Thermal correlation of the spin-½ XYZ model on the comb at T = 10

The infinite comb has sites A and B in each cell (x). The bonds are A–A(1), A–B and their translates, where a bare letter means cell 0. Each site has Pauli matrices X, Y, Z, and H is the sum of −XᵢXⱼ + 2 YᵢYⱼ − 4 ZᵢZⱼ over bonds. Bound ⟨Z₁Z₂⟩, where spin 1 is on A and spin 2 is on A(1), in any equilibrium state at temperature T = 10 that has all of H's symmetries.

Bounds are rounded outwards (lower ones down, upper ones up), unless marked "about". Gaps come from the printed numbers.

In equilibrium no local operator a can lower the free energy, which gives the energy–entropy balance ⟨a†[H,a]⟩/T ≥ ⟨a†a⟩ ln(⟨a†a⟩/⟨aa†⟩). The right side is convex, and so at least its tangent (1 + t)⟨a†a⟩ − c⟨aa†⟩ whenever c ≥ eᵗ.

Number the nearby sites 3 = A(−1), 4 = B, 5 = A(2), 6 = B(1). Then [H, X₁] = −4iZ₁Y₂ − 4iZ₁Y₃ − 8iY₁Z₂ − 8iY₁Z₃ − 4iZ₁Y₄ − 8iY₁Z₄ and [H, Z₁] = 2iY₁X₂ + 2iY₁X₃ + 4iX₁Y₂ + 4iX₁Y₃ + 2iY₁X₄ + 4iX₁Y₄, and so on. Symmetry, with complex conjugation, reduces the averages needed below to m₁ = ⟨Z₁Z₂⟩, m₂ = ⟨X₁X₂⟩, m₃ = ⟨Y₁Y₂⟩, m₄ = ⟨Y₁Y₄⟩, m₅ = ⟨Z₁Z₄⟩, m₆ = ⟨Y₂Y₃⟩, m₇ = ⟨Y₂Y₄⟩, m₈ = ⟨Z₂Z₃⟩, m₉ = ⟨Z₂Z₄⟩, m₁₀ = ⟨X₁X₄⟩, m₁₁ = ⟨X₂X₃⟩ and m₁₂ = ⟨X₂X₄⟩. Each inequality is scaled to whole numbers.

For a lower bound:
a = X₂ + X₁ + iY₁Z₂ + iZ₁Y₂ has ⟨a†a⟩ = 4 − 4m₁ + 4m₂ + 4m₃, ⟨aa†⟩ = 4 + 4m₁ + 4m₂ − 4m₃ and ⟨a†[H,a]⟩ = −48 + 80m₁ − 40m₂ − 64m₃ − 16m₄ + 32m₅ − 16m₆ − 16m₇ − 32m₈ − 32m₉ + 8m₁₀ + 8m₁₁ + 8m₁₂, and with t = 1/8, c = 17/15 gives −143 + 511m₁ − 119m₂ − 463m₃ − 48m₄ + 96m₅ − 48m₆ − 48m₇ − 96m₈ − 96m₉ + 24m₁₀ + 24m₁₁ + 24m₁₂ ≥ 0.
a = −iY₂ + X₁Z₂ + iY₁ − Z₁X₂ has ⟨a†a⟩ = 4 − 4m₁ − 4m₂ − 4m₃, ⟨aa†⟩ = 4 + 4m₁ + 4m₂ − 4m₃ and ⟨a†[H,a]⟩ = −40 + 72m₁ + 48m₂ + 24m₃ − 16m₄ + 32m₅ + 16m₆ + 16m₇ − 32m₈ − 32m₉ + 8m₁₀ − 8m₁₁ − 8m₁₂, and with t = 1/2, c = 5/3 gives −25 + 149m₁ + 131m₂ + 13m₃ − 12m₄ + 24m₅ + 12m₆ + 12m₇ − 24m₈ − 24m₉ + 6m₁₀ − 6m₁₁ − 6m₁₂ ≥ 0.
a = X₂ − X₁ − iY₁Z₂ + iZ₁Y₂ has ⟨a†a⟩ = 4 − 4m₁ − 4m₂ − 4m₃, ⟨aa†⟩ = 4 + 4m₁ − 4m₂ + 4m₃ and ⟨a†[H,a]⟩ = −16 + 48m₁ + 24m₂ − 16m₄ + 32m₅ + 16m₆ + 16m₇ − 32m₈ − 32m₉ + 8m₁₀ − 8m₁₁ − 8m₁₂, and with t = 1, c = 11/4 gives 7 + 119m₁ − 3m₂ + 95m₃ − 8m₄ + 16m₅ + 8m₆ + 8m₇ − 16m₈ − 16m₉ + 4m₁₀ − 4m₁₁ − 4m₁₂ ≥ 0.
The positive operator (1 + Z₂Z₄)(1 − Z₁Z₄) gives 1 − m₁ − m₅ + m₉ ≥ 0.
The positive operator (1 + Z₂Z₃)(1 + Z₁Z₃) gives 1 + 2m₁ + m₈ ≥ 0.
Added with weights 2, 2, 9, 382, 382, these make 491 + 2773m₁ − 3m₂ − 45m₃ − 192m₄ + 2m₅ − 2m₈ − 2m₉ + 96m₁₀ ≥ 0. As no m exceeds 1 in size, m₁ ≥ −833/2773, about −0.300.

Imposing this for every a on k connected sites, at 12 equally spaced t up to ±2.2, with stationarity and positive density matrices on k + 1 sites, is a semidefinite program. Gaps are relative to a 14-site cluster's uncertified 0.37.
k | shapes of k sites | unknown averages | m₁ ≥ | m₁ ≤ | gap | time
1 | 2 | 6 | −0.725 | 1.000 | 466% | 0.3 s
2 | 2 | 12 | −0.035 | 0.797 | 225% | 0.3 s
3 | 2 | 87 | 0.113 | 0.655 | 146% | 3 s

At k = 3, the range is [−1.000, 1.000] without the balance inequalities, [0.040, 0.938] with only the negative t, [0.102, 0.656] with only the positive t, and [0.108, 0.662] with four t up to ±1.8. Leaving out stationarity changes neither end by as much as 0.001. At other temperatures, with the t spaced to suit, it is [0.082, 0.123] at T = 40, [0.121, 0.294] at T = 20, [0.043, 0.924] at T = 5 and [0.061, 0.922] at T = 5/2.